The transverse-field Ising model on a polyhedron of 8 triangles and 8 quadrilaterals, at Γ = 1.5

With Pauli matrices on 14 sites, H = C − Γ Σ Xᵢ and C = Σ J ZᵢZⱼ over 28 bonds:
J = 1 on the path 1–2–…–13, 1–4, 1–6, 2–7, 2–9, 3–10, 4–6, 4–10, 4–14, 5–12, 6–8, 6–13, 8–10, 8–11, 8–13, 10–14, 12–14
Bound the lowest energy E₀.

Bounds are rounded outwards (lower ones down, upper ones up), and the values g(b) are rounded down before they are summed. Errors come from the printed bounds.

C is least, −20, in 2 configurations, such as {2,4,6,8,10,12} down, which frustrates 4–6, 4–10, 6–8, 8–10. So −20 − 14×1.5 = −41 ≤ E₀ ≤ −21, the energy with every X = 1. Give each site half of its bonds' energy, of size at most ½Σ|J|. Xᵢ anticommutes with that, so E₀ ≥ −8×√(1.5² + 1.5²) − 2×√(1.5² + 2²) − 4×√(1.5² + 3²) ≥ −35.387. That ignores frustration. Sharing out only 0.75C, and bounding the rest by C's minimum, E₀ ≥ −0.25×20 − 8×√(1.5² + 1.125²) − 2×√(1.5² + 1.5²) − 4×√(1.5² + 2.25²) ≥ −35.060.

No off-diagonal element is positive, so E₀ ≥ min Hψ/ψ over configurations, for any ψ > 0 (Barta). Take ψ = r^(C/2) with r = 0.785. If flipping site i raises C by 2bᵢ, then Hψ/ψ = Σ g(bᵢ) with g(b) = −b/2 − 1.5×0.785ᵇ, which is at least −3.352 at b = 6, −2.57 at 4, −2.226 at 3, −1.925 at 2, −1.678 at 1, −1.5 at 0, −1.411 at −1, −1.435 at −2, −1.601 at −3, −1.951 at −4, −3.411 at −6. The worst configuration at 8 of the 22 values of C:
C | configurations | down spins of the worst | Hψ/ψ
−20 | 2 | {2,4,6,8,10,12} | 2g(4) + 8g(3) + 4g(2) ≥ −30.648
−16 | 8 | {2,4,6,8,12} | 4g(4) + 4g(3) + g(2) + 4g(1) + g(−2) ≥ −29.256
−14 | 48 | {1,2,4,6,8,10,12} | g(4) + 7g(3) + 3g(2) + 2g(0) + g(−3) ≥ −28.528
−4 | 1894 | {2,4,8} | 2g(6) + g(4) + 4g(1) + 4g(−1) + 2g(−2) + g(−4) ≥ −26.451
4 | 1696 | {1,5,7,13} | 4g(3) + g(2) + 2g(0) + 2g(−2) + 4g(−3) + g(−6) ≥ −26.514
10 | 480 | {1,2,12} | g(4) + g(2) + g(1) + 7g(−1) + 2g(−4) + 2g(−6) ≥ −26.774
20 | 4 | {2} | g(4) + 4g(−1) + 4g(−3) + g(−4) + 4g(−6) ≥ −30.213
28 | 2 | {} | 8g(−3) + 2g(−4) + 4g(−6) ≥ −30.354
The other 14 values of C give at least −30.072, so Barta's bound is E₀ ≥ −30.648.

The eigenvector certifies −26.12397 ≤ E₀ ≤ −26.12396. It has mean X ≈ 0.62, and weight ≈ 0.23 on the 2 minima of C. Optimized Barta and Rayleigh bounds, with sizes counted after symmetry, and errors from that upper end relative to the 5.12396 that it gains below −21:
  log ψ ∝ C (1 parameter): −30.612 (88%) and −25.255 (17%)
  a weight per bond (3 parameters): −29.144 (59%) and −25.515 (12%)
  + ZᵢZⱼ at distance 2 (10 parameters): −26.836 (14%) and −26.004 (2.3%)
  + all ZᵢZⱼ (13 parameters): −26.666 (11%) and −26.050 (1.4%)
  + any function of each bᵢ (20 parameters): −26.498 (7.3%) and −26.081 (0.84%)
Minimizing ⟨H⟩ subject only to ⟨O†O⟩ ≥ 0 needs no enumeration. It gives −26.852 (14%; 42 moments) with O spanned by 1 and single Paulis, −26.852 (14%; 92 moments) with bond ZZ too and −26.245 (2.4%; 610 moments, 1 s) with all bond strings.

The two simple lower bounds at other fields, each retuned, with wC shared out among the sites and the rest bounded by C's minimum:
Γ | w | anticommutation ≥ | r | Barta ≥ | E₀ ≤
0.25 | 0.15 | −22.54 | 0.57 | −20.75 | −20.16
1 | 0.5 | −30.04 | 0.731 | −25.84 | −22.63
3 | 1 | −51.02 | 0.8663 | −47.99 | −44.17
10 | 1 | −143.06 | 0.953 | −142.08 | −140.67